Ground-state bootstrap of coupled anharmonic modes

On the whole of ℝ², with ħ = 1, H = ½(p_x² + p_y²) + V and
  V = 0.5x⁴ + 2y² + 0.5y⁴ + 0.1x²y + x³ − 2xy².
Bound the ground energy E₀ on both sides.

Bounds, including derived ones, are rounded outwards (lower ones down, upper ones up). Widths, growth factors and percentages come from the printed numbers, and keep two significant digits.

The partial derivatives of V are
  V_x = 2x³ + 3x² + 0.2xy − 2y²
  V_y = 2y³ + 0.1x² − 4xy + 4y
Stationarity, ⟨[H, O]⟩ = 0, gives
  O = xp_x: ⟨p_x²⟩ = 2⟨x⁴⟩ + 3⟨x³⟩ + 0.2⟨x²y⟩ − 2⟨xy²⟩
  O = yp_y: ⟨p_y²⟩ = 2⟨y⁴⟩ + 0.1⟨x²y⟩ − 4⟨xy²⟩ + 4⟨y²⟩
  O = p_x: 2⟨x³⟩ + 3⟨x²⟩ + 0.2⟨xy⟩ − 2⟨y²⟩ = 0
  O = p_y: 2⟨y³⟩ + 0.1⟨x²⟩ − 4⟨xy⟩ + 4⟨y⟩ = 0
So E₀ = ⟨ε⟩, with ε = 1.5x⁴ + 1.5y⁴ + 2.5x³ + 0.25x²y − 5xy² + 4y².

Every state has ⟨O†O⟩ ≥ 0, and the ground state also has ⟨O†[H, O]⟩ ≥ 0, as O cannot lower its energy. For O = ∂_x + W, with a polynomial W, these are ⟨P⟩ ≥ 0 and ⟨N⟩ ≥ 0, where
  P = xV_x + W² − W_x, N = ½V_xx − 2WV_x + 0.5|∇W|², and likewise in the other variables.

From below:
  O = ∂_x + 0.55 + 0.48x − 0.04y − 0.08x² − 0.93y²: P₁ = 2.0064x⁴ + 0.1488x²y² + 0.8649y⁴ + 2.9232x³ + 0.2064x²y − 2.8928xy² + 0.0744y³ + 0.1424x² − 0.0384xy − 1.0214y² + 0.688x − 0.044y − 0.1775
  O = ∂_y + 0.01x + 2.1y + 0.03x² − 0.58xy − 0.02y²: P₂ = 0.0009x⁴ − 0.0348x³y + 0.3352x²y² + 0.0232xy³ + 2.0004y⁴ + 0.0006x³ + 0.2144x²y − 6.4364xy² − 0.084y³ + 0.0001x² + 0.042xy + 8.41y² + 0.58x + 0.04y − 2.1
  ε − 0.5P₁ − 0.5P₂ = 0.49635x⁴ + 0.0174x³y − 0.242x²y² − 0.0116xy³ + 0.06735y⁴ + 1.0381x³ + 0.0396x²y − 0.3354xy² + 0.0048y³ − 0.07125x² − 0.0018xy + 0.3057y² − 0.634x + 0.002y + 1.13875
This equals 0.92 + vᵀGv, where the positive pivots of G's Gaussian elimination show that it is a sum of squares:
  v = (y², xy, x², y, x, 1), G = [0.06735, −0.0058, −0.15, 0.0024, −0.16, 0.091; −0.0058, 0.058, 0.0087, −0.0077, 0.013, −0.006; −0.15, 0.0087, 0.49635, 0.0068, 0.51905, −0.31; 0.0024, −0.0077, 0.0068, 0.1237, 0.0051, 0.001; −0.16, 0.013, 0.51905, 0.0051, 0.54875, −0.317; 0.091, −0.006, −0.31, 0.001, −0.317, 0.21875], pivots ≈ 0.067, 0.058, 0.16, 0.12, 0.0053, 0.016
Hence E₀ ≥ 0.92.

From above:
  O = ∂_x + 2.8x: N₃ = −11.2x⁴ − 16.8x³ − 1.12x²y + 11.2xy² + 3x² + 3x + 0.1y + 3.92
  O = ∂_y + 2.7y: N₄ = −10.8y⁴ − 0.54x²y + 21.6xy² − 18.6y² − 2x + 5.645
  −ε − 0.15N₃ − 0.22N₄ + 0.22V_x − 0.01V_y = 0.18x⁴ + 0.876y⁴ + 0.46x³ + 0.0368x²y − 1.432xy² − 0.02y³ + 0.209x² + 0.084xy − 0.348y² − 0.01x − 0.055y − 1.8299
This equals −2.09 + vᵀGv:
  v = (y², xy, x², y, x, 1), G = [0.876, 0, −0.193, −0.01, −0.463, −0.261; 0, 0.386, 0, −0.253, −0.002, 0.018; −0.193, 0, 0.18, 0.0204, 0.23, −0.0858; −0.01, −0.253, 0.0204, 0.174, 0.024, −0.0275; −0.463, −0.002, 0.23, 0.024, 0.3806, −0.005; −0.261, 0.018, −0.0858, −0.0275, −0.005, 0.2601], pivots ≈ 0.88, 0.39, 0.14, 0.0057, 0.017, 0.027
Hence E₀ ≤ 2.09.

Give weight 1 to x and y and weight 2 to each momentum. Both conditions, for all O up to a total weight, and stationarity, for products of two such O, form a semidefinite program in the moments. Its least and greatest ⟨H⟩ bound E₀, and its duals are checked exactly. The width between the bounds is relative to the zero-point energy, E₀ − min V ≈ 2.21.

constraints | free moments | lower | upper | width | seconds
⟨V⟩ with position moments only | 14 | −0.8463 | none | — | 0.02
weight 2, without ⟨O†[H, O]⟩ ≥ 0 | 11 | 0.98 | none | — | 0.03
weight 2 (8 operators) | 17 | 0.98 | 1.91 | 0.42 | 0.04
weight 3 (16 operators) | 35 | 1.352 | 1.47 | 0.053 | 0.1
weight 4 (30 operators) | 52 | 1.364061 | 1.3698 | 0.0026 | 0.4
weight 5 (50 operators) | 85 | 1.36414777 | 1.364175 | 1.2×10⁻⁵ | 2
weight 6 (80 operators) | 115 | 1.36414827 | 1.36414844 | 7.7×10⁻⁸ | 11

Trial states give E₀ ≤ 1.386 (Hartree product) and E₀ ≤ 1.36414829 (44 oscillator states a variable). The bootstrap's upper bound passes the first at weight 4.

With constraints left out at weight 4, each bound's distance from the opposite end of the best interval, [1.36414827, 1.36414829], grows by the factor in brackets:

restriction | lower | upper
momenta appear in no product | 1.347 (×200) | 1.86 (×88)
no product of two momenta | 1.36340 (×8.6) | 1.3709 (×1.2)
no O above weight 2 mixes variables | 1.36355 (×6.9) | 1.411 (×8.3)
⟨O†[H, O]⟩ ≥ 0 only to weight 3, stationarity kept | 1.353 (×130) | 1.460 (×17)
⟨O†O⟩ only to weight 3 | 1.3553 (×100) | 1.429 (×11)

The same constraints bound other means. The further columns are uncertified.

mean of | certified at weight 4 | a loose optimum at weight 2, without ⟨O†[H, O]⟩ ≥ 0 | Hartree product state
x | [−0.640, −0.626] | −0.52 | −0.65
y | [−0.01069, −0.01050] | −0.013 | −0.012
x² | [0.916, 0.931] | 1.23 | 0.93
y² | [0.18925, 0.19010] | 0.21 | 0.18
xy | [0.00961, 0.00987] | 0.013 | 0.0079
x⁴ | [1.954, 1.990] | 2.53 | 1.98
p_x² | [0.5412, 0.5502] | 0.29 | 0.55

The covariance of x and y is in [0.00276, 0.00330], so they are correlated. The variance of y is at least 0.189, so the dipole sum rule makes its polarizability at least 4 × 0.189² ≥ 0.142. A Gaussian with variances 0.45 and 0.18, centred at (−0.61, −0.01), gives E₀ ≤ 1.4249, above the best upper bound by 2.7% of the zero-point energy.